¹²²Sn in the d5/2–g7/2–s1/2–d3/2–h11/2 shell model with a quadrupole force

¹²²Sn is modelled as 22 neutrons outside an inert ¹⁰⁰Sn core, in the finite basis of the orbits 1d5/2, 0g7/2, 2s1/2, 1d3/2 and 0h11/2 at ε = 0, 0.2, 2.4, 2.6 and 3 MeV. They interact only through the force −0.04 MeV·(r₁r₂/b²)² P₂(cos θ₁₂) between distinct nucleons, for oscillator orbitals of length b. Bound the ground-state energy E, the lowest of 3,705,316 levels.

Bounds are rounded outwards (lower ones down, upper ones up). Gaps come from the printed numbers, and each set of other percentages is rounded to sum to 100%, counting any unlisted rest.

Some diagonal elements of the interaction V, in MeV:
s1/2–s1/2, J = 0: 0
s1/2–d3/2, J = 1, 2: 0.224, 0.045
s1/2–h11/2, J = 5, 6: 0, 0
d3/2–d3/2, J = 0, 2: −0.242, 0.145
d3/2–h11/2, J = 4…7: −0.182, 0.098, 0.170, −0.110
h11/2–h11/2, J = 0, 2, 4, 6, 8, 10: −0.414, −0.312, −0.111, 0.107, 0.211, 0.023
Between J = 0 pairs in d5/2, g7/2, s1/2, d3/2, h11/2, V ≈ [−0.277, −0.024, −0.388, −0.085, 0; −0.024, −0.288, 0, −0.262, 0; −0.388, 0, 0, −0.317, 0; −0.085, −0.262, −0.317, −0.242, 0; 0, 0, 0, 0, −0.414].

Average over all determinants of (d5/2)⁶ (g7/2)⁸ (s1/2)² (d3/2)⁴ (h11/2)². Pair counts times means of the unrounded V are 15·0.0553 for d5/2–d5/2, 48·0.0034 for d5/2–g7/2, 12·0.1120 for d5/2–s1/2, 24·0.0173 for d5/2–d3/2, 28·0.0412 for g7/2–g7/2, 32·0.0463 for g7/2–d3/2, 8·0.1120 for s1/2–d3/2, 6·0.0807 for d3/2–d3/2 and 1·0.0376 for h11/2–h11/2, with a mean of 0 for the other 57 pairs. With Σε = 22.8, this centroid gives E ≤ 29.61.

H is the sum over 231 pairs of V + (ε₁ + ε₂)/21, whose lowest eigenvalues are at least −0.633 (J = 0⁺), −0.509 (J = 2⁺), −0.348 (J = 4⁺) and −0.346 (J = 0⁺). So E ≥ 231·(−0.633) ≥ −146.23.

Minimizing ⟨H⟩ over two-body density matrices that obey necessary conditions gives a lower bound. Coupled to good angular momentum, the matrix has 160 entries. D, Q and G require ⟨O†O⟩ ≥ 0 for O = aa, a†a† and a†a, and T1 and T2 require ⟨O†O + OO†⟩ ≥ 0 for a†a†a† and a†a†a, in blocks labelled by the rank and parity of O. Where a row's optimum clearly violates a block not yet imposed, one is named.
conditions | blocks, largest size | E ≥ | gap | violated eigenvalue | time
D | 17, 9 | −146.12 | 4662% | G(1⁺): −47 | 50 ms
DQ | 34, 9 | 5.93 | 542% | G(1⁺): −4.0 | 0.1 s
DG | 37, 14 | 21.34 | 124% | Q(2⁺): −0.13 | 0.2 s
DQG | 54, 14 | 23.14 | 75% | T2(5/2⁻): −0.42 | 0.2 s
+T1 | 81, 37 | 24.03 | 51% | T2(9/2⁻): −0.096 | 0.9 s
+T2 | 112, 118 | 24.88 | 28% | – | 12 s
From above, Hartree–Fock (0.1 s) gives 25.92 and seniority 0 (71 states, 60 ms) gives 27.15. So 24.88 ≤ E ≤ 25.92 MeV, with the lower bound from the +T2 row, whose own certificate isn't printed. Gaps to that upper bound are shares of 3.69 MeV, the trial state's gain below the centroid, and include that state's own error.

In the trial state, the DQG certificate's squares make up its gap of 2.78 MeV (G 65%, Q 26%, D 9%). Of its 20 G blocks, these matter most. Listed, from unrounded values, are the lowest eigenvalue at the DQ optimum, the MeV lost if the block is dropped, its squares' value in the trial state, and the main transitions in its leading square (where that is well determined).
block | eigenvalue | loss | value | transitions
(1⁺) | −4.00 | 0.87 | 0.23 | 70% h11/2→h11/2, 15% g7/2→g7/2, 6% d5/2→d5/2
(0⁺) | 0.57 | 0.84 | 0.03 | –
(4⁺) | −1.75 | 0.69 | 0.47 | 26% h11/2→h11/2, 25% d3/2→d5/2, 15% s1/2→g7/2
(3⁺) | −4.00 | 0.58 | 0.56 | 47% s1/2→g7/2, 21% d3/2→g7/2, 15% d3/2→d3/2
(2⁺) | −4.00 | 0.51 | 0.43 | 37% s1/2→d5/2, 24% d3/2→g7/2, 16% d3/2→d5/2
(2⁻) | 0.05 | 0.018 | 0.01 | 100% h11/2→g7/2
(5⁺) | −4.00 | 0.016 | 0.07 | 87% h11/2→h11/2, 7% g7/2→g7/2
(3⁻) | 0.05 | 0.0078 | 0.01 | 85% h11/2→d5/2, 15% h11/2→g7/2

The orbits' occupations (uncertified), and the number of pairs in the fullest J = 0 state, with I the total spin:
optimum | d5/2 | g7/2 | s1/2 | d3/2 | h11/2 | pairs | ⟨I²⟩
DQ | 5.38 | 7.62 | 1.00 | 2.00 | 6.00 | 27.00 | −1873.3
DQG | 5.66 | 7.71 | 0.77 | 1.87 | 6.00 | 0.95 | 0.9
+T1 | 5.56 | 7.54 | 0.79 | 1.71 | 6.39 | 1.13 | 0.5
+T2 | 5.80 | 7.82 | 0.72 | 1.70 | 5.96 | 0.98 | 0.2
Hartree–Fock | 5.94 | 7.95 | 0.66 | 1.45 | 6.00 | 0.99 | 32.1
seniority 0 | 5.99 | 7.99 | 0.63 | 1.39 | 6.00 | 2.00 | 0

With ⟨H⟩ ≤ 25.92 added, the last rung proves that the lowest state has, on average, 4.89 to 6.00 nucleons in d5/2, 6.78 to 8.00 in g7/2, 0.00 to 1.97 in s1/2, 0.25 to 3.40 in d3/2 and 3.89 to 7.84 in h11/2. So d3/2 holds at least 0.60 fewer than the 4 of simple filling.